Onsager's bound for 72 ions in an anisotropic harmonic trap

72 classical point ions move in three dimensions, each of charge q = 1. A pair at distance r has the energy qq′/r, and the trap gives each particle (x² + y² + 2z²)/2. Enclose the lowest energy E₀.

Bounds are rounded outwards (lower ones down, upper ones up), and the balanced spring constants down. Gaps come from the printed bounds.

Onsager's idea is to smear each charge over a ball of radius a. By Newton's theorem that can only lower the repulsions, and it adds the self-energy 3q²/(5a). The result is a charged fluid, whose energy is convex in its density, so it can't lie below the fluid's equilibrium.

The fluid. A uniform ellipsoid with charge Q = 72 cancels the trap if its semi-axes have the product 3Q/4 = 54 and its depolarizing factors are 1/4, 1/4 and 1/2. The semi-axes X, Y, Z = 4.61083, 4.61083, 2.54002 balance spring constants of 0.99999, 0.99999, 1.99999, just below the true ones, which keeps the bound valid. Its energy is 0.9Q² R_F(X², Y², Z²) = 4665.6 × 0.2565865 ≈ 1197.130, with Carlson's elliptic integral.

Smearing also raises a particle's trap energy by (2/5)qa². The two costs are least at a³ = (3/4)q, when the ball has the fluid's density, and then total 0.9q²/a. So a = 0.9086, and with the unrounded a each particle costs 0.99058. Subtracting 71.322 gives E₀ ≥ 1125.80.

The best of 300 numerical descents gives 1125.80 ≤ E₀ ≤ 1126.94. Smearing adds 11.89 to each of its second moments Σqx², which the table compares with the fluid's.
axis | fluid's edge | farthest particle | fluid's moment | crystal's | smeared crystal's
x | 4.61 | 3.91 | 306.1 | 293.7 | 305.6
y | 4.61 | 3.90 | 306.1 | 293.8 | 305.7
z | 2.54 | 1.97 | 92.90 | 81.89 | 93.78

Overlapping balls account for 15.2% of the gap (uncertified, from unrounded values): 264 pairs within 1.82, the closest at 1.40. The rest is the smeared crystal's energy above the fluid's. Relative to the correlation energy, 70.19, by which the crystal undercuts the 1197.130 of the fluid, the gap is 1.6%. Other shapes, each at its best size, do no better:
smearing | lower bound | gap
hollow spheres | 1122.24 | 6.7%
Gaussian clouds | 1123.38 | 5.1%

By the virial theorem the trap holds a third of E₀, so in any ground state its energy is between 375.26 and 375.65.